Ground state of a quantum graph with one independent loop and two Dirichlet ends

The wires are AD, DE, DF, FH, GI, GO of length 1; AB, AC, DH, FG, HO of length 2. On each, the Hamiltonian is −d²/dx². At an end marked O, ψ = 0. At the vertices A to I, ψ is continuous and its outgoing slopes add up to zero. Bound the lowest level λ₁.

Bounds are rounded outwards (lower ones down, upper ones up), and the tabulated energies are rounded up. Gaps come from the printed bounds.

The total length is 16, and cutting AB, AC, AD, DE or GI would isolate a part from O, so rearrangement onto an interval with one free end gives λ₁ ≥ π²/1024 ≥ 0.00963.

The torsion function w solves −w″ = 1. Its vertex values, named after the vertices, obey Σ(own − neighbour's)/ℓ = Σℓ/2, summed over a vertex's wires, of lengths ℓ:

4A − B − C − 2D = 5
−A + B = 2
−A + C = 2
−2A + 7D − 2E − 2F − H = 5
−2D + 2E = 1
−2D + 5F − G − 2H = 4
−F + 5G − 2I = 4
−D − 2F + 4H = 5
−2G + 2I = 1

So (A, B, C, D, E, F, G, H, I) = (1167, 1259, 1259, 960, 983, 757, 329, 676, 352)/46.

wire | ℓ | w, with x from the first end | maximum | ∫w | ∫w²
AB | 2 | 1167/46 + 2x − x²/2 | 1259/46 at B | 53.406 | 1426.80
AC | 2 | 1167/46 + 2x − x²/2 | 1259/46 at C | 53.406 | 1426.80
AD | 1 | 1167/46 − 4x − x²/2 | 1167/46 at A | 23.203 | 540.06
DE | 1 | 480/23 + x − x²/2 | 983/46 at E | 21.203 | 449.59
DF | 1 | 480/23 − 90x/23 − x²/2 | 480/23 at D | 18.746 | 353.05
DH | 2 | 480/23 − 48x/23 − x²/2 | 480/23 at D | 36.232 | 662.77
FG | 2 | 757/46 − 84x/23 − x²/2 | 757/46 at F | 24.275 | 309.12
FH | 1 | 757/46 − 29x/23 − x²/2 | 757/46 at F | 15.659 | 245.48
GI | 1 | 329/46 + x − x²/2 | 176/23 at I | 7.486 | 56.06
GO | 1 | 329/46 − 153x/23 − x²/2 | 329/46 at G | 3.659 | 17.66
HO | 2 | 338/23 − 146x/23 − x²/2 | 338/23 at H | 15.362 | 154.04

For a positive function, the least value of −w″/w is a lower bound (Barta), so λ₁ ≥ 1/max w ≥ 0.03653. As a trial state, w gives λ₁ ≤ ∫w/∫w² ≈ 272.6/5641, at most 0.04833.

A bound on λ₂ comes from the trace of the Green function. Between vertices it is the inverse R of the conductance matrix, and 23R has the lower triangle

A: 67
B: 67 113
C: 67 67 113
D: 44 44 44 44
E: 44 44 44 44 67
F: 30 30 30 30 30 33
G: 10 10 10 10 10 11 19
H: 26 26 26 26 26 24 8 30
I: 10 10 10 10 10 11 19 8 42

Setting ψ = 0 at all vertices lowers no level, and reduces Σ1/λₙ by T = Σℓ(Rᵤᵤ + Rᵤᵥ + Rᵥᵥ)/3 = (494 + 494 + 155 + 155 + 107 + 200 + 126 + 87 + 80 + 19 + 60)/69 = 659/23. It leaves the lowest levels π²/4 and π²/4. So 1/λ₁ ≤ T + 4/π², or λ₁ ≥ 0.03441, and 1/λ₂ ≤ T + 8/π² − 1/0.04833, or λ₂ ≥ 0.114.

With more digits, the energy of w is 272.64/5641.4 ≈ 0.048328, and its variance is 16/5641.4 − 0.048328² ≈ 0.0005006. Temple's bound is 0.048328 − 0.0005006/(0.114 − 0.048328), so λ₁ ≥ 0.04070, above Barta's 0.03653. Each further step solves −v″ = w and replaces w by v. The table gives its energy and variance, and Temple's bound both with λ₂ ≥ 0.114 and with λ₂ ≥ 0.294, which an exact count of levels proves.

step | upper | variance | lower, with 0.114 | with 0.294 | smaller gap/upper | time so far
1 | 0.04833 | 0.000501 | 0.04070 | 0.04629 | 4.2% | <1 ms
2 | 0.047219 | 6.6×10⁻⁶ | 0.047120 | 0.047192 | 0.057% | 2 ms
3 | 0.04719408 | 1.59×10⁻⁷ | 0.04719169 | 0.04719343 | 0.0014% | 4 ms
4 | 0.047193453 | 4.1×10⁻⁹ | 0.047193391 | 0.047193436 | 3.6×10⁻⁵% | 6 ms